53 particles with the Yukawa repulsion exp(−2r)/r in a periodic 2D cell

53 identical classical particles lie in a periodic cell of area 53, which is a 60° rhombus. They and their images interact by v(r) = exp(−2r)/r. Enclose e₀, the least value of the energy per particle e.

Bounds, including those on the frustration, are rounded outwards (lower ones down, upper ones up). Gaps come from the printed bounds.

The edges are 7.823, 7.823, and the wave exp(2πik·x) with indices (n₁ n₂) has k² = q/45.899, where q = n₁² + n₂² − n₁n₂. Take Ewald's split v = s + w with s = ∫ exp(−τr²) exp(−1/τ) dτ/√(πτ) over τ > π, and let a hat denote the Fourier transform. Then e = b + ½ Σ s(r) + ½ Σ m ŵ(k). The first sum is over a particle's partners and images, averaged over particles, and the second over k ≠ 0, with m = |Σ exp(2πik·x)|²/2809. The constant is b = [ŵ(0) − w(0)]/2 = 0.36505. Both sums are nonnegative, so e₀ ≥ 0.3650.

A Bravais lattice fits if its reciprocal basis has integer indices with determinant ±53. The best found are:
basis | q | first three r (partners) | ½ Σ s | ½ Σ m ŵ | e, at most
(1 7) (8 3) | 43, 49 | 0.968 (2), 1.033 (2), 1.408 (2) | 0.01983 | 0.01706 | 0.40194
(5 7) (4 −5) | 39, 61 | 0.922 (2), 1.153 (2), 1.208 (2) | 0.02176 | 0.01855 | 0.4054
(7 3) (1 8) | 37, 57 | 0.898 (2), 1.114 (2), 1.408 (2) | 0.0252 | 0.0213 | 0.4116
(1 6) (9 1) | 31, 73 | 0.822 (2), 1.261 (2), 1.312 (2) | 0.03932 | 0.03224 | 0.4367
The best of 304 numerical descents is lower by 0.00665. A particle's nearest partners average 0.11 at 0.93, 0.23 at 0.97, 5.21 at 1.01–1.13, 0.23 at 1.16 and 0.23 at 1.23, and its verified energy gives e₀ ≤ 0.39529.

Following Delsarte and Yudin, move a function g(x) = Σ g_k cos(2πk·x)/53 from the first sum to the second. Both stay nonnegative if g lies below s summed over images and g_k ≥ −ŵ(k), and the bound rises by [g₀ − g(0)]/2. Linear programs find g, and Taylor bounds on boxes prove the inequality. Gaps are relative to the 0.0302 between b and the upper bound. Unused waves have g_k = 0, so their ½ Σ m ŵ is dropped, which is listed for the best trial on the same scale. The relaxed (dual) optimum can give an unused wave an impossible m ≤ −0.002, and the first with k² < 5.5 is named.
q up to | waves | lower bound | gap | dropped | violated | seconds
13 | 54 | 0.3675 | 92% | 46% | m(4 4) = −0.37 | 0.2
28 | 108 | 0.3760 | 64% | 46% | m(6 5) = −0.30 | 0.3
49 | 186 | 0.3799 | 51% | 41% | m(8 8) = −0.15 | 0.3
100 | 366 | 0.39344 | 6.1% | under 0.1% | m(11 9) = −0.10 | 0.4
151 | 558 | 0.39367 | 5.4% | under 0.1% | m(13 12) = −0.028 | 0.97
229 | 846 | 0.39368 | 5.3% | under 0.1% | m(16 15) = −0.081 | 0.7
So 0.39368 ≤ e₀ ≤ 0.39529.

Some waves of the best certificate, with m averaged over those related by symmetry (uncertified; 0 means zero within the solvers' tolerance):
indices | number | q | k | ŵ | ŵ + g_k | m, relaxed | m, trial
(1 1) | 6 | 1 | 0.148 | 1.08 | 1.13 | 0 | 1×10⁻⁶
(2 1) | 6 | 3 | 0.256 | 0.750 | 0.791 | 0 | 3×10⁻⁶
(2 2) | 6 | 4 | 0.295 | 0.637 | 0.673 | 0 | 5×10⁻⁶
(4 3) | 12 | 13 | 0.532 | 0.194 | 0.197 | 0 | 9.9×10⁻⁵
(6 3) | 6 | 27 | 0.767 | 0.0450 | 0.0340 | 0 | 6×10⁻⁶
(6 4) | 12 | 28 | 0.781 | 0.0409 | 0.0296 | 0 | 0.0001
(6 5) | 12 | 31 | 0.822 | 0.0308 | 0.0192 | 0 | 0.0001
(6 6) | 6 | 36 | 0.886 | 0.0195 | 0.00867 | 0 | 5×10⁻⁵
(7 4) | 12 | 37 | 0.898 | 0.0178 | 0.00760 | 0 | 0.00054
(7 5) | 12 | 39 | 0.922 | 0.0149 | 0.00522 | 0 | 0.0033
(7 6) | 12 | 43 | 0.968 | 0.0105 | 0.0021 | 0 | 0.0042
(8 4) | 6 | 48 | 1.023 | 0.00678 | 0.00042 | 0 | 0.0095
(7 7) | 6 | 49 | 1.033 | 0.00622 | 0.00020 | 0 | 0.0090
(8 5) | 12 | 49 | 1.033 | 0.00622 | 0.00028 | 0 | 0.0091
(8 6) | 12 | 52 | 1.064 | 0.00482 | 0 | 0.40 | 0.41
(8 7) | 12 | 57 | 1.114 | 0.00317 | 0 | 0.087 | 0.0094
(9 5) | 12 | 61 | 1.153 | 0.00227 | 0 | 0.019 | 0.0046
(9 6) | 12 | 63 | 1.172 | 0.00193 | 0.00021 | 0 | 0.015
(8 8) | 6 | 64 | 1.181 | 0.00178 | 0.00049 | 0 | 0.0029
(9 7) | 12 | 67 | 1.208 | 0.00139 | 0.00055 | 0 | 0.016
(9 8) | 12 | 73 | 1.261 | 0.000856 | 0.0011 | 0 | 0.0061
Over all waves, and from unrounded values, the trial's ½ Σ (ŵ + g_k) m is 54% of the gap, with 7% from (4 3), and its pairs' s − g is the rest.

The infinite triangular crystal has e = 0.393543. This cell provably frustrates it, by between 0.00013 and 0.0018 per particle.